Sharing the kinetic energy among the terms of the potential −2/√r + 4r + r⁶

In the continuum in three dimensions, H = −∇² + V(r) (ħ = 1, mass ½), with V(r) = −2/√r + 4r + r⁶. Bound the lowest level E for ℓ = 0, ℓ = 4 and ℓ = 6 by splitting H into three one-term problems. Errors, in brackets, are relative to the kinetic energy.

Bounds are rounded outwards (lower ones down, upper ones up), and the scaled levels ε are rounded down. Errors come from the printed numbers.

Give each term a share x of T = −∇². The lowest level of a sum is at least the sum of the lowest levels, which by scaling are 2^(4/3) ε/x^(1/3) for −2/√r, 4^(2/3) x^(1/3) ε for 4r and x^(3/4) ε for r⁶. Each ε is the level for coefficients of unit size. It depends on λ, where the centrifugal term is (λ² − ¼)/r². Validated node counts bound ε from below. The best shares make ⟨T⟩ equal in the pieces' own ground states. Next, λ²/r² can have its own shares y, so that a piece's kinetic part is proportional to x(−d²/dr² − 1/(4r²)) + yλ²/r², and its own λ is λ√(y/x). The best y make the pieces agree on ⟨1/r²⟩ too. Moments are uncertified, as is a piece's slack, which is its energy in the true state minus its lowest level. Errors are measured from the middle of the true level's interval.

For ℓ = 0, λ = 0.5, and the true level has 4.8056 < E < 4.8057, ⟨T⟩ ≈ 3.97 and ⟨1/r²⟩ ≈ 5.30. With ε = −0.438042, 2.3381 and 4.33859, equal shares give −1.592 + 4.085 + 1.903, or E ≥ 4.39 (10%), and ⟨T⟩ ≈ 1.59, 4.09 and 4.28. Shares 0.17, 0.355 and 0.475 give −1.993 + 4.172 + 2.482, or E ≥ 4.66 (3.7%), with ⟨T⟩ ≈ 3.91, 3.92 and 3.92, and ⟨1/r²⟩ ≈ 6.93, 5.65 and 4.45. With both kinds of share:
term | x | y | own λ | ε | level | ⟨1/r²⟩ | share of slack
−2/√r | 0.11 | 0.274 | 0.78913 | −0.37615 | −1.9782 | 5.37 | 38%
4r | 0.33 | 0.393 | 0.54564 | 2.38918 | 4.1603 | 5.38 | 28%
r⁶ | 0.56 | 0.333 | 0.38557 | 3.92146 | 2.5386 | 5.38 | 34%
This sums to E ≥ 4.720 (2.2%), so y removes 41% of the error. The radial function exp(−½(r/b)²) has ⟨H⟩ ≈ 1.5/b² − 2.04553/√b + 4.51352b + 13.125b⁶. At b = 0.609 that is 4.0444 − 2.6212 + 2.7487 + 0.6696, so E ≤ 4.842 (0.92%). The radial function exp(−½(r/b)^2.2) has ⟨H⟩ ≈ 1.75163/b² − 2.10748/√b + 4.20893b + 7.5671b⁶. At b = 0.663 that is 3.9849 − 2.5883 + 2.7905 + 0.6427, so E ≤ 4.830 (0.61%).

For ℓ = 4, λ = 4.5, and the true level has 28.1948 < E < 28.1949, ⟨T⟩ ≈ 19.6 and ⟨1/r²⟩ ≈ 0.752. With ε = −0.159171, 5.79442 and 25.0415, equal shares give −0.58 + 10.12 + 10.99, or E ≥ 20.5 (39%), and ⟨T⟩ ≈ 0.578, 10.1 and 24.7. Shares 0.0238, 0.124 and 0.8522 give −1.3944 + 7.2810 + 22.2109, or E ≥ 28.097 (0.50%), with ⟨T⟩ ≈ 19.5, 19.6 and 19.5, and ⟨1/r²⟩ ≈ 0.848, 0.810 and 0.742. With both kinds of share:
term | x | y | own λ | ε | level | ⟨1/r²⟩
−2/√r | 0.0065 | 0.0282 | 9.3730 | −0.101884 | −1.3757 | 0.754
4r | 0.066 | 0.142 | 6.6006 | 7.22089 | 7.3532 | 0.753
r⁶ | 0.9275 | 0.8298 | 4.2564 | 23.4947 | 22.2052 | 0.752
This sums to E ≥ 28.182 (0.066%), so y removes 87% of the error. The radial function r⁴ exp(−½(r/b)^2.6) has ⟨H⟩ ≈ 10.29537/b² − 1.55955/√b + 6.77266b + 38.1914b⁶. At b = 0.725 that is 19.5869 − 1.8316 + 4.9102 + 5.5462, so E ≤ 28.212 (0.088%).

For ℓ = 6, λ = 6.5, and the true level has 42.64844 < E < 42.64845, ⟨T⟩ ≈ 30.0 and ⟨1/r²⟩ ≈ 0.590. With ε = −0.127737, 7.1559 and 38.8958, equal shares give −0.46 + 12.50 + 17.06, or E ≥ 29.1 (45%), and ⟨T⟩ ≈ 0.464, 12.5 and 38.4. Shares 0.0146, 0.0897 and 0.8957 give −1.3170 + 8.0718 + 35.8117, or E ≥ 42.566 (0.27%), with ⟨T⟩ ≈ 30.1, 30.0 and 30.0, and ⟨1/r²⟩ ≈ 0.650, 0.626 and 0.586. With both kinds of share:
term | x | y | own λ | ε | level | ⟨1/r²⟩
−2/√r | 0.0036 | 0.0167 | 14.000 | −0.0790474 | −1.29965 | 0.588
4r | 0.043 | 0.1 | 9.9124 | 9.22231 | 8.14146 | 0.591
r⁶ | 0.9534 | 0.8833 | 6.2565 | 37.104 | 35.79951 | 0.590
This sums to E ≥ 42.6413 (0.024%), so y removes 91% of the error. The radial function r⁶ exp(−½(r/b)^2.7) has ⟨H⟩ ≈ 16.2433/b² − 1.48614/√b + 7.39113b + 56.4263b⁶. At b = 0.736 that is 29.9860 − 1.7323 + 5.4399 + 8.9691, so E ≤ 42.663 (0.049%).